Ground-state bootstrap of a Fermi–Pasta–Ulam–Tsingou chain with fixed ends

On the whole of ℝ³, with ħ = 1, H = ½(p_x² + p_y² + p_z²) + V and
  V = 0.5[x² + (y − x)² + (z − y)² + z²] + [x³ + (y − x)³ + (z − y)³ − z³] + [x⁴ + (y − x)⁴ + (z − y)⁴ + z⁴] − (x² + y² + z²).
Bound the ground energy E₀ on both sides.

Bounds, including derived ones, are rounded outwards (lower ones down, upper ones up). Widths, growth factors and percentages come from the printed numbers.

Expanded, V = 2x⁴ − 4x³y + 6x²y² − 4xy³ + 2y⁴ − 4y³z + 6y²z² − 4yz³ + 2z⁴ + 3x²y − 3xy² + 3y²z − 3yz² − xy − yz. The ground state is invariant under (x, y, z) → (−z, −y, −x). The partial derivatives of V are
  V_x = 8x³ − 12x²y + 12xy² − 4y³ + 6xy − 3y² − y
  V_y = −4x³ + 12x²y − 12xy² + 8y³ − 12y²z + 12yz² − 4z³ + 3x² − 6xy + 6yz − 3z² − x − z
  V_z = −4y³ + 12y²z − 12yz² + 8z³ + 3y² − 6yz − y
Stationarity, ⟨[H, O]⟩ = 0, gives
  O = xp_x: ⟨p_x²⟩ = 8⟨x⁴⟩ − 12⟨x³y⟩ + 12⟨x²y²⟩ − 4⟨xy³⟩ + 6⟨x²y⟩ − 3⟨xy²⟩ − ⟨xy⟩
  O = yp_y: ⟨p_y²⟩ = −4⟨x³y⟩ + 12⟨x²y²⟩ − 12⟨xy³⟩ + 8⟨y⁴⟩ − 12⟨y³z⟩ + 12⟨y²z²⟩ − 4⟨yz³⟩ + 3⟨x²y⟩ − 6⟨xy²⟩ + 6⟨y²z⟩ − 3⟨yz²⟩ − ⟨xy⟩ − ⟨yz⟩
  O = p_x: 8⟨x³⟩ − 12⟨x²y⟩ + 12⟨xy²⟩ − 4⟨y³⟩ + 6⟨xy⟩ − 3⟨y²⟩ − ⟨y⟩ = 0
  O = xp_y − yp_x: −4⟨x⁴⟩ + 4⟨x³y⟩ − 4⟨xy³⟩ − 12⟨xy²z⟩ + 12⟨xyz²⟩ − 4⟨xz³⟩ + 4⟨y⁴⟩ + 3⟨x³⟩ − 6⟨x²y⟩ − 6⟨xy²⟩ + 6⟨xyz⟩ − 3⟨xz²⟩ + 3⟨y³⟩ − ⟨x²⟩ − ⟨xz⟩ + ⟨y²⟩ = 0
  O = yp_z − zp_y: 4⟨x³z⟩ − 12⟨x²yz⟩ + 12⟨xy²z⟩ − 4⟨y⁴⟩ + 4⟨y³z⟩ − 4⟨yz³⟩ + 4⟨z⁴⟩ − 3⟨x²z⟩ + 6⟨xyz⟩ + 3⟨y³⟩ − 6⟨y²z⟩ − 6⟨yz²⟩ + 3⟨z³⟩ + ⟨xz⟩ − ⟨y²⟩ + ⟨z²⟩ = 0
So E₀ = ⟨ε⟩, with ε = 6x⁴ − 12x³y + 18x²y² − 12xy³ + 6y⁴ − 12y³z + 18y²z² − 12yz³ + 6z⁴ + 7.5x²y − 7.5xy² + 7.5y²z − 7.5yz² − 2xy − 2yz.

Every state has ⟨O†O⟩ ≥ 0, and the ground state also has ⟨O†[H, O]⟩ ≥ 0, as O cannot lower its energy. For O = ∂_x + W, with a polynomial W, these are ⟨P⟩ ≥ 0 and ⟨N⟩ ≥ 0, where
  P = xV_x + W² − W_x, N = ½V_xx − 2WV_x + 0.5|∇W|², and likewise in the other variables.

From below:
  O = ∂_x + 0.1 + 2x − 0.9y − 0.2z + 0.1x² + 1.6xy − 0.1xz − 1.1y² + 0.5yz − 0.3z²: P₁ = 8.01x⁴ − 11.68x³y − 0.02x³z + 14.34x²y² − 0.22x²yz − 0.05x²z² − 7.52xy³ + 1.82xy²z − 1.06xyz² + 0.06xz³ + 1.21y⁴ − 1.1y³z + 0.91y²z² − 0.3yz³ + 0.09z⁴ + 0.4x³ + 12.22x²y − 0.44x²z − 10.28xy² + 1.54xyz − 1.16xz² + 1.98y³ − 0.46y²z + 0.34yz² + 0.12z³ + 4.02x² − 4.28xy − 0.82xz + 0.59y² + 0.46yz − 0.02z² + 0.2x − 1.78y + 0.06z − 1.99
  O = ∂_y − 0.9x + 1.5y − 0.9z + 0.4x² − 0.1xy + 0.1yz − 0.4z²: P₂ = 0.16x⁴ − 4.08x³y + 12.01x²y² + 0.08x²yz − 0.32x²z² − 12xy³ − 0.02xy²z + 0.08xyz² + 8y⁴ − 12y³z + 12.01y²z² − 4.08yz³ + 0.16z⁴ − 0.72x³ + 4.38x²y − 0.72x²z − 6.3xy² + 0.72xz² + 6.3y²z − 4.38yz² + 0.72z³ + 0.81x² − 3.7xy + 1.62xz + 2.25y² − 3.7yz + 0.81z² + 0.1x − 0.1z − 1.5
  O = ∂_z − 0.1 − 0.2x − 0.9y + 2z + 0.3x² − 0.5xy + 0.1xz + 1.1y² − 1.6yz − 0.1z²: P₃ = 0.09x⁴ − 0.3x³y + 0.06x³z + 0.91x²y² − 1.06x²yz − 0.05x²z² − 1.1xy³ + 1.82xy²z − 0.22xyz² − 0.02xz³ + 1.21y⁴ − 7.52y³z + 14.34y²z² − 11.68yz³ + 8.01z⁴ − 0.12x³ − 0.34x²y + 1.16x²z + 0.46xy² − 1.54xyz + 0.44xz² − 1.98y³ + 10.28y²z − 12.22yz² − 0.4z³ − 0.02x² + 0.46xy − 0.82xz + 0.59y² − 4.28yz + 4.02z² − 0.06x + 1.78y − 0.2z − 1.99
  ε − 0.5P₁ − 0.5P₂ − 0.5P₃ = 1.87x⁴ − 3.97x³y − 0.02x³z + 4.37x²y² + 0.6x²yz + 0.21x²z² − 1.69xy³ − 1.81xy²z + 0.6xyz² − 0.02xz³ + 0.79y⁴ − 1.69y³z + 4.37y²z² − 3.97yz³ + 1.87z⁴ + 0.22x³ − 0.63x²y + 0.56xy² − 0.56y²z + 0.63yz² − 0.22z³ − 2.405x² + 1.76xy + 0.01xz − 1.715y² + 1.76yz − 2.405z² − 0.12x + 0.12z + 2.74
This is 1.1 plus a sum of squares, whose exact Gram matrix has size 10.
Hence E₀ ≥ 1.1.

From above:
  O = ∂_x + 4x − 0.3y − 0.3z: N₄ = −64x⁴ + 100.8x³y + 4.8x³z − 103.2x²y² − 7.2x²yz + 39.2xy³ + 7.2xy²z − 2.4y⁴ − 2.4y³z − 48x²y + 27.6xy² + 3.6xyz − 1.8y³ − 1.8y²z + 12x² − 4xy + 5.4y² − 0.6yz + 3y + 8.09
  O = ∂_y − 0.3x + 4.4y − 0.3z: N₅ = −2.4x⁴ + 42.4x³y − 2.4x³z − 112.8x²y² + 7.2x²yz + 110.4xy³ − 14.4xy²z + 7.2xyz² − 2.4xz³ − 70.4y⁴ + 110.4y³z − 112.8y²z² + 42.4yz³ − 2.4z⁴ + 1.8x³ − 30x²y + 1.8x²z + 52.8xy² − 1.8xz² − 52.8y²z + 30yz² − 1.8z³ + 5.4x² − 3.2xy − 1.2xz + 12y² − 3.2yz + 5.4z² − 3x + 3z + 9.77
  O = ∂_z − 0.3x − 0.3y + 4z: N₆ = −2.4xy³ + 7.2xy²z − 7.2xyz² + 4.8xz³ − 2.4y⁴ + 39.2y³z − 103.2y²z² + 100.8yz³ − 64z⁴ + 1.8xy² − 3.6xyz + 1.8y³ − 27.6y²z + 48yz² − 0.6xy + 5.4y² − 4yz + 12z² − 3y + 8.09
  −ε − 0.12N₄ − 0.1N₅ − 0.12N₆ − 0.02V_x + 0.02V_z = 1.92x⁴ − 4.336x³y − 0.336x³z + 5.664x²y² + 0.144x²yz − 3.456xy³ − 0.288xy²z + 0.144xyz² − 0.336xz³ + 1.616y⁴ − 3.456y³z + 5.664y²z² − 4.336yz³ + 1.92z⁴ − 0.34x³ + 1.5x²y − 0.18x²z − 1.548xy² + 0.18xz² + 1.548y²z − 1.5yz² + 0.34z³ − 1.98x² + 2.752xy + 0.12xz − 2.376y² + 2.752yz − 1.98z² + 0.3x − 0.3z − 2.9186
This is −4.4 plus a sum of squares, whose exact Gram matrix has size 10.
Hence E₀ ≤ 4.4.

Give weight 1 to x, y and z and weight 2 to each momentum. Both conditions, for all O up to a total weight, and stationarity, for products of two such O, form a semidefinite program in the moments. Its least and greatest ⟨H⟩ bound E₀, and its duals are checked exactly. The width between the bounds is relative to the zero-point energy, E₀ − min V ≈ 3.71.

constraints | free moments | lower | upper | width | seconds
⟨V⟩ with position moments only | 18 | −1.3090 | none | — | 0.03
weight 2, without ⟨O†[H, O]⟩ ≥ 0 | 16 | 1.28 | none | — | 0.04
weight 2 (13 operators) | 24 | 1.28 | 3.79 | 0.68 | 0.07
weight 3 (32 operators) | 68 | 2.374 | 2.59 | 0.058 | 0.4
weight 4 (71 operators) | 135 | 2.40172 | 2.4121 | 0.0028 | 4
weight 5 (140 operators) | 274 | 2.4021565 | 2.402226 | 1.9×10⁻⁵ | 56

Trial states give E₀ ≤ 2.98 (Hartree product) and E₀ ≤ 2.4021597 (24 oscillator states a variable). The bootstrap's upper bound passes the first at weight 3.

With constraints left out at weight 3, each bound's distance from the opposite end of the best interval, [2.4021565, 2.4021597], grows by the factor in brackets:

restriction | lower | upper
no O above weight 2 mixes three variables | 2.373 (×1.0) | 2.60 (×1.1)
⟨O†O⟩ only without momenta | −0.15 (×91) | 3.36 (×5.1)
⟨O†[H, O]⟩ ≥ 0 only to weight 2, stationarity kept | 1.28 (×40) | 3.79 (×7.4)
no O of weight 3 acts on x or z | 1.44 (×34) | 3.69 (×6.9)
no O of weight 3 acts on y | 1.98 (×15) | 3.20 (×4.2)

The same constraints bound other means. The further columns are uncertified.

mean of | certified at weight 3 | a loose optimum at weight 2, without ⟨O†[H, O]⟩ ≥ 0 | Hartree product state
x | [−0.028, 0.035] | −0.043 | 0.083
x² | [0.29, 0.43] | 0.68 | 0.20
y² | [0.38, 0.65] | 1.25 | 0.18
xy | [0.17, 0.37] | 0.72 | 0 within 10⁻⁴
xz | [0.09, 0.24] | 0.45 | −0.0069
x⁴ | [0.26, 0.43] | 0.48 | 0.11
p_x² | [1.20, 1.38] | 0.97 | 1.29

O = 0.87x + y + 0.87z − 0.12x² − 0.02xy + 0.02yz + 0.12z² − 0.12x³ − 0.12z³ has zero mean, ⟨O[H, O]⟩ ≤ 1.1159 and ⟨O²⟩ ≥ 1.4214, so E₁ − E₀ ≤ 0.786 (diagonalization gives 0.606). A Gaussian with variances 0.19, 0.18 and 0.19, centred at (0.08, 0, −0.08), gives E₀ ≤ 3.006, above the best upper bound by 16% of the zero-point energy. The harmonic approximation min V + ½Σω, with min V ≈ −1.309 and ω ≈ 1.55, 2.41, 4.87, gives 3.106, which is provably too high.